Pair creation of bosons on a graph of five sites and six bonds

The a are boson annihilation operators. Enclose the lowest eigenvalue E₀ of
  (a) H = 8a₁†a₁ + 12a₂†a₂ + 12a₃†a₃ + 8a₄†a₄ + 8a₅†a₅ − (2a₁a₂ − a₁a₃ + 2a₂a₃ + 2a₂a₄ − a₃a₄ + 2a₃a₅ + h.c.)
  (b) H = 6a₁†a₁ + 6a₂†a₂ + 8a₃†a₃ + 8a₄†a₄ + 8a₅†a₅ − (2a₁a₂ − a₁a₃ − 2a₂a₃ + 2a₂a₄ − a₃a₄ + 2a₃a₅ + h.c.)
  (c) H = 11a₁†a₁ + 11a₂†a₂ + 12a₃†a₃ + 11a₄†a₄ + 13a₅†a₅ + (4a₁a₂ + 2a₁a₃ + 4a₂a₃ + 4a₂a₄ + 2a₃a₄ + 2a₃a₅ + h.c.)

Bounds are rounded outwards (lower ones down, upper ones up). Percentages come from the rounded numbers as printed.

(a) Write |A|² for A†A, and share each pair term between the squares of its two sites:
  |14a₁ − 2a₂† + a₃†|² = 5 + 196a₁†a₁ + 4a₂†a₂ + a₃†a₃ − (28a₁a₂ − 14a₁a₃ + 2a₃†a₂ + h.c.)
  |−a₁† + 11a₂ − a₃† − a₄†|² = 3 + a₁†a₁ + 121a₂†a₂ + a₃†a₃ + a₄†a₄ − (11a₁a₂ − a₃†a₁ − a₄†a₁ + 11a₂a₃ + 11a₂a₄ − a₄†a₃ + h.c.)
  |a₁† − 2a₂† + 22a₃ + a₄† − 2a₅†|² = 10 + a₁†a₁ + 4a₂†a₂ + 484a₃†a₃ + a₄†a₄ + 4a₅†a₅ − (2a₂†a₁ − 22a₁a₃ − a₄†a₁ + 2a₅†a₁ + 44a₂a₃ + 2a₄†a₂ − 4a₅†a₂ − 22a₃a₄ + 44a₃a₅ + 2a₅†a₄ + h.c.)
  |−2a₂† + a₃† + 14a₄|² = 5 + 4a₂†a₂ + a₃†a₃ + 196a₄†a₄ − (2a₃†a₂ + 28a₂a₄ − 14a₃a₄ + h.c.)
  |−a₃† + 7a₅|² = 1 + a₃†a₃ + 49a₅†a₅ − (7a₃a₅ + h.c.)
Subtracting these from H with weights 1/28, 1/11, 1/44, 1/28, 1/7 leaves R, where
  308R = −308 + 273a₁†a₁ + 192a₂†a₂ + 214a₃†a₃ + 273a₄†a₄ + 280a₅†a₅ + (14a₂†a₁ − 28a₃†a₁ − 35a₄†a₁ + 14a₅†a₁ + 44a₃†a₂ + 14a₄†a₂ − 28a₅†a₂ − 28a₄†a₃ + 14a₅†a₄ + h.c.).
Its quadratic part is diagonally dominant, hence nonnegative, so E₀ ≥ −1.

For an upper bound, take (13 + a₁†a₂† − a₁†a₃† + a₂†a₃† + a₂†a₄† − a₃†a₄† + a₃†a₅†)|0⟩. With amplitudes v₀ and vᵢⱼ, pair couplings g and frequencies ω, the energy is 2v₀Σ gᵢⱼvᵢⱼ + Σ (ωᵢ + ωⱼ)vᵢⱼ² over the squared norm. So ⟨H⟩ = [26·(−10) + 20 + 20 + 24 + 20 + 20 + 20]/175 = −136/175 ≤ −0.7771.

Hence −1 ≤ E₀ ≤ −0.7771, a gap of 29% of the trial energy's depth below the vacuum (at 0). Numerically (uncertified) E₀ ≈ −0.8975, so the upper bound has 54% of the slack.

(b) Take
  |10a₁ − 2a₂† + a₃†|² = 5 + 100a₁†a₁ + 4a₂†a₂ + a₃†a₃ − (20a₁a₂ − 10a₁a₃ + 2a₃†a₂ + h.c.)
  |−a₁† + 5a₂ + a₃† − a₄†|² = 3 + a₁†a₁ + 25a₂†a₂ + a₃†a₃ + a₄†a₄ − (5a₁a₂ + a₃†a₁ − a₄†a₁ − 5a₂a₃ + 5a₂a₄ + a₄†a₃ + h.c.)
  |a₁† + 2a₂† + 14a₃ + a₄† − 2a₅†|² = 10 + a₁†a₁ + 4a₂†a₂ + 196a₃†a₃ + a₄†a₄ + 4a₅†a₅ + (2a₂†a₁ + 14a₁a₃ + a₄†a₁ − 2a₅†a₁ + 28a₂a₃ + 2a₄†a₂ − 4a₅†a₂ + 14a₃a₄ − 28a₃a₅ − 2a₅†a₄ + h.c.)
  |−2a₂† + a₃† + 14a₄|² = 5 + 4a₂†a₂ + a₃†a₃ + 196a₄†a₄ − (2a₃†a₂ + 28a₂a₄ − 14a₃a₄ + h.c.)
  |−a₃† + 7a₅|² = 1 + a₃†a₃ + 49a₅†a₅ − (7a₃a₅ + h.c.)
Subtracting these from H with weights 1/20, 1/5, 1/28, 1/28, 1/7 leaves R, where
  140R = −214 + 107a₁†a₁ + 72a₂†a₂ + 80a₃†a₃ + 107a₄†a₄ + 120a₅†a₅ − (10a₂†a₁ − 28a₃†a₁ + 33a₄†a₁ − 10a₅†a₁ − 24a₃†a₂ + 10a₄†a₂ − 20a₅†a₂ − 28a₄†a₃ − 10a₅†a₄ + h.c.).
Its quadratic part is diagonally dominant, hence nonnegative, so E₀ ≥ −107/70 ≥ −1.5286.

For an upper bound, take (15 + 2a₁†a₂† − a₁†a₃† − 2a₂†a₃† + 2a₂†a₄† − a₃†a₄† + 2a₃†a₅†)|0⟩. So ⟨H⟩ = [30·(−18) + 12·4 + 14 + 14·4 + 14·4 + 16 + 16·4]/243 = −286/243 ≤ −1.1769.

Hence −1.5286 ≤ E₀ ≤ −1.1769, a gap of 30% of the trial energy's depth below the vacuum (at 0). Numerically E₀ ≈ −1.4113, so the upper bound has 67% of the slack.

(c) Take
  |9a₁ + 2a₂† + a₃†|² = 5 + 81a₁†a₁ + 4a₂†a₂ + a₃†a₃ + (18a₁a₂ + 9a₁a₃ + 2a₃†a₂ + h.c.)
  |2a₁† + 9a₂ + 2a₃† + 2a₄†|² = 12 + 4a₁†a₁ + 81a₂†a₂ + 4a₃†a₃ + 4a₄†a₄ + (18a₁a₂ + 4a₃†a₁ + 4a₄†a₁ + 18a₂a₃ + 18a₂a₄ + 4a₄†a₃ + h.c.)
  |a₁† + 2a₂† + 10a₃ + a₄† + a₅†|² = 7 + a₁†a₁ + 4a₂†a₂ + 100a₃†a₃ + a₄†a₄ + a₅†a₅ + (2a₂†a₁ + 10a₁a₃ + a₄†a₁ + a₅†a₁ + 20a₂a₃ + 2a₄†a₂ + 2a₅†a₂ + 10a₃a₄ + 10a₃a₅ + a₅†a₄ + h.c.)
  |2a₂† + a₃† + 9a₄|² = 5 + 4a₂†a₂ + a₃†a₃ + 81a₄†a₄ + (2a₃†a₂ + 18a₂a₄ + 9a₃a₄ + h.c.)
  |a₃† + 12a₅|² = 1 + a₃†a₃ + 144a₅†a₅ + (12a₃a₅ + h.c.)
Subtracting these from H with weights 1/9, 1/9, 1/10, 1/9, 1/12 leaves R, where
  180R = −581 + 262a₁†a₁ + 128a₂†a₂ + 225a₃†a₃ + 262a₄†a₄ + 162a₅†a₅ − (36a₂†a₁ + 80a₃†a₁ + 98a₄†a₁ + 18a₅†a₁ + 80a₃†a₂ + 36a₄†a₂ + 36a₅†a₂ + 80a₄†a₃ + 18a₅†a₄ + h.c.).
The quadratic part of 180R is 2|−a₁ − 2a₂ − a₄ + 9a₅|² + (40/3)|−a₁ + 3a₂ − 2a₃ − a₄|² + (20/111)|37a₁ − 16a₃ − 17a₄|² + (288/37)|−4a₃ + 5a₄|² + |a₃|², so E₀ ≥ −581/180 ≥ −3.2278.

For an upper bound, take (12 − 2a₁†a₂† − a₁†a₃† − 2a₂†a₃† − 2a₂†a₄† − a₃†a₄† − a₃†a₅†)|0⟩. So ⟨H⟩ = [24·(−30) + 22·4 + 23 + 23·4 + 22·4 + 23 + 25]/159 = −127/53 ≤ −2.3962.

Hence −3.2278 ≤ E₀ ≤ −2.3962, a gap of 35% of the trial energy's depth below the vacuum (at 0). Numerically E₀ ≈ −3.0702, so the upper bound has 81% of the slack.